A characteristic polynomial for the Bose–Hubbard model on a star with six arms

The bonds ⟨ij⟩ are 1–2, 1–3, 1–4, 1–5, 1–6, 1–7. N bosons have H = −Σ t(bᵢ†bⱼ + bⱼ†bᵢ) + Σ U nᵢ(nᵢ − 1)/2. Enclose the lowest eigenvalue E₀ for
  (a) N = 2; t = 1; U = 3 on site 1 and 6 elsewhere
  (b) N = 2; t = 3; U = 2 on site 1 and −2 elsewhere
  (c) N = 2; t = 1; U = 3
  (d) N = 2; t = 1; U = −2 on site 1 and 1 elsewhere

Bounds are rounded outwards (lower ones down, upper ones up). Percentages come from the rounded numbers as printed.

(a) Use the symmetric wavefunction ψ of the N positions, labelled by the sites' occupations. A hop from a site with n bosons then carries a factor n. No off-diagonal element is positive, so by Perron–Frobenius some ground state is nonnegative and has every symmetry. Up to the site permutations (2 3 4 5 6 7) and (2 3), the amplitudes (with their weights) are ψ₁ on 2000000 (1), ψ₂ on 1100000 (12), ψ₃ on 0200000 (6), ψ₄ on 0110000 (30). The weight w counts the configurations that share an amplitude, times N!/Π nᵢ!. H is symmetric for the squared norm Σ wψ², and ⟨H⟩ = Σ wψ(Hψ)/Σ wψ². On the amplitudes, H acts as
  (Hψ)₁ = 3ψ₁ − 12ψ₂
  (Hψ)₂ = −ψ₁ − ψ₃ − 5ψ₄
  (Hψ)₃ = −2ψ₂ + 6ψ₃
  (Hψ)₄ = −2ψ₂
The sums of the principal minors, size by size, are 3 + 6 = 9; −12 + 18 − 2 − 10 = −6; −78 − 30 − 60 = −168; −180. So q(x) = det(x − H) = x⁴ − 9x³ − 6x² + 168x − 180.

Expand about a whole number just below the spectrum: q(−5 + u) = u⁴ − 29u³ + 279u² − 947u + 580. The roots u are real because H is Hermitian, and positive because the signs alternate. With cₖ the coefficient of uᵏ, Σ 1/u = −c₁/c₀ and Σ 1/u² = (c₁² − 2c₀c₂)/c₀², and each sum exceeds the term of the lowest root. Σ 1/u = 947/580 gives E₀ ≥ −4.3876 (Newton's step), and Σ 1/u² = (947² − 2·580·279)/580² gives E₀ ≥ −5 + 580/√573169 ≥ −4.2339. The quotient of the sums is a weighted mean of the roots, so E₀ ≤ −5 + 947·580/573169 ≤ −4.0417. The trial state ψ = (10, 6, 1, 3) has Hψ = (−42, −26, −6, −12) and ⟨H⟩ = (−420 − 1872 − 36 − 1080)/(100 + 432 + 6 + 270) = −426/101 ≤ −4.2178.

Hence −4.2339 ≤ E₀ ≤ −4.2178, a gap of 0.38% of the trial energy's depth below the best unsymmetrized configuration (at 0). Numerically (uncertified) E₀ ≈ −4.2241, so the lower bound has 61% of the slack.

(b) Now
  (Hψ)₁ = 2ψ₁ − 36ψ₂
  (Hψ)₂ = −3ψ₁ − 3ψ₃ − 15ψ₄
  (Hψ)₃ = −6ψ₂ − 2ψ₃
  (Hψ)₄ = −6ψ₂
The minors add to 2 − 2 = 0; −108 − 4 − 18 − 90 = −220; 180 − 180 + 180 = 180; 360. So q(x) = x⁴ − 220x² − 180x + 360.

Now q(−15 + u) = u⁴ − 60u³ + 1130u² − 7080u + 4185. Σ 1/u = 472/279 gives E₀ ≥ −14.4089, and Σ 1/u² = (7080² − 2·4185·1130)/4185² gives E₀ ≥ −15 + 4185/√40668300 ≥ −14.3438. Their quotient gives E₀ ≤ −15 + 7080·4185/40668300 ≤ −14.2714. The trial state ψ = (11, 5, 2, 2) has Hψ = (−158, −69, −34, −30) and ⟨H⟩ = (−1738 − 4140 − 408 − 1800)/(121 + 300 + 24 + 120) = −8086/565 ≤ −14.3115.

Hence −14.3438 ≤ E₀ ≤ −14.3115, a gap of 0.26% of the trial energy's depth below the best unsymmetrized configuration (at −2). Numerically E₀ ≈ −14.3422, so the upper bound has 95% of the slack.

(c) Now
  (Hψ)₁ = 3ψ₁ − 12ψ₂
  (Hψ)₂ = −ψ₁ − ψ₃ − 5ψ₄
  (Hψ)₃ = −2ψ₂ + 3ψ₃
  (Hψ)₄ = −2ψ₂
The minors add to 3 + 3 = 6; −12 + 9 − 2 − 10 = −15; −42 − 30 − 30 = −102; −90. So q(x) = x⁴ − 6x³ − 15x² + 102x − 90 = (x − 3)(x³ − 3x² − 24x + 30).

Now q(−5 + u) = u⁴ − 26u³ + 225u² − 698u + 400. Σ 1/u = 349/200 gives E₀ ≥ −4.4270, and Σ 1/u² = (698² − 2·400·225)/400² gives E₀ ≥ −5 + 400/√307204 ≥ −4.2784. Their quotient gives E₀ ≤ −5 + 698·400/307204 ≤ −4.0911. The trial state ψ = (7, 4, 1, 2) has Hψ = (−27, −18, −5, −8) and ⟨H⟩ = (−189 − 864 − 30 − 480)/(49 + 192 + 6 + 120) = −1563/367 ≤ −4.2588.

Hence −4.2784 ≤ E₀ ≤ −4.2588, a gap of 0.46% of the trial energy's depth below the best unsymmetrized configuration (at 0). Numerically E₀ ≈ −4.2687, so the upper bound has 51% of the slack.

(d) Now
  (Hψ)₁ = −2ψ₁ − 12ψ₂
  (Hψ)₂ = −ψ₁ − ψ₃ − 5ψ₄
  (Hψ)₃ = −2ψ₂ + ψ₃
  (Hψ)₄ = −2ψ₂
The minors add to −2 + 1 = −1; −12 − 2 − 2 − 10 = −26; −8 + 20 − 10 = 2; 20. So q(x) = x⁴ + x³ − 26x² − 2x + 20.

Now q(−6 + u) = u⁴ − 23u³ + 172u² − 446u + 176. Σ 1/u = 223/88 gives E₀ ≥ −5.6054, and Σ 1/u² = (446² − 2·176·172)/176² gives E₀ ≥ −6 + 176/√138372 ≥ −5.5269. Their quotient gives E₀ ≤ −6 + 446·176/138372 ≤ −5.4327. The trial state ψ = (10, 3, 1, 1) has Hψ = (−56, −16, −5, −6) and ⟨H⟩ = (−560 − 576 − 30 − 180)/(100 + 108 + 6 + 30) = −673/122 ≤ −5.5163.

Hence −5.5269 ≤ E₀ ≤ −5.5163, a gap of 0.30% of the trial energy's depth below the best unsymmetrized configuration (at −2). Numerically E₀ ≈ −5.5232, so the upper bound has 65% of the slack.